A one-dimensional cluster A₂B with contact forces

The real line holds two bosons A of mass 3 and one particle B of mass 2. H = Σpᵢ²/2mᵢ + Σgᵢⱼδ(xᵢ − xⱼ) over three pairs (ħ = 1), where g(AA) = −1 and g(AB) = −1. Is A₂B stable, and where is the bottom E of its spectrum?

Decimal bounds, including those on the margin of stability, are rounded outwards (lower ones down, upper ones up). Percentages come from the printed bounds.

A pair of reduced mass μ has the cusp exp(−κ|x|), with κ = −μg: κ(AA) = 1 × 3/2 = 3/2 and κ(AB) = 1 × 6/5 = 6/5. So A₂ is bound at −½ × 3/2 × 1 = −3/4 and AB is bound at −½ × 6/5 × 1 = −3/5.

Hall–Post: the internal kinetic energy is the sum of the pairs' relative ones with weights (mᵢ + mⱼ)/8, and each weight divides that pair's energy. That gives E ≥ −(3/4)/(3/4) − 2 × (3/5)/(5/8) = −73/25 = −2.92000.

Barta: E is at least the least Hψ/ψ of any positive ψ. The product ψ of the three cusps cancels every δ, and decays in each gap at the rate a = Σκ of the pairs spanning it. With vᵢ = −∂ᵢ ln ψ/mᵢ, the two orderings up to reflection have
ordering | a | v | Hψ/ψ = −Σ½mv² | probability
AAB | 27/10, 12/5 | −9/10, 1/10, 6/5 | −243/200 − 3/200 − 36/25 = −267/100 | 9/13
ABA | 27/10, 27/10 | −9/10, 0, 9/10 | −243/200 − 243/200 = −243/100 | 4/13
The least value, in AAB, proves E ≥ −267/100 = −2.67000. The probabilities go as 1/Πa, halved for ABA with no separate mirror image, and averaging gives E ≤ −135/52 ≤ −2.59615.

The v need not be a gradient. Squaring ∂ᵢ + mᵢvᵢ proves E ≥ −max Σ½mv² whenever the separation speeds of two neighbours, before and after their exchange, add up to at least −2g: 2 for AA and 2 for AB. The optimum rounds to this, with v reversed and negated in mirror images.
ordering | v | Σ½mv²
AAB | −0.89, 0.11, 1.18 | 2.5987
ABA | −0.93, 0, 0.93 | 2.5947
In AAB, for instance, AA has 2 × 1 = 2 and AB has 1.07 + 0.93 = 2 with ABA. Hence E ≥ −2.5987.

For an upper bound, let the rate in a gap depend freely on the two groups that it separates: a = 2.7 for A–AB and 2.4 for B–A₂.
ordering | probability | v | Σ½mv² | contacts Σga
AAB | 0.6923 | −0.9, 0.1, 1.2 | 2.670 | −2.7 − 2.4 = −5.1
ABA | 0.3077 | −0.9, 0, 0.9 | 2.430 | −2.7 − 2.7 = −5.4
The unrounded entries give E ≤ −2.59615, and sums of 3, 8 and 24 such functions, with identical particles told apart and then symmetrized, give −2.59682, −2.59691 and −2.59694 (0.45 s).

Against E ≤ −2.59694, relative gaps are 12% for Hall–Post, 2.8% for Barta and 0.022% for the unrounded v, whose bound is −2.59750 (5 ms). Uncertified, the optimum's multipliers (and the trial state) give probability 0.703 (0.699) to AAB and 0.297 (0.301) to ABA, while ⟨δ⟩ is 1.88 (1.89) for AA and 1.66 (1.65) for AB.

Thresholds are −3/4 for B + A₂ and −3/5 for A + AB. So A₂B is stable, by at least 1.84694 and at most 1.84750, against B + A₂.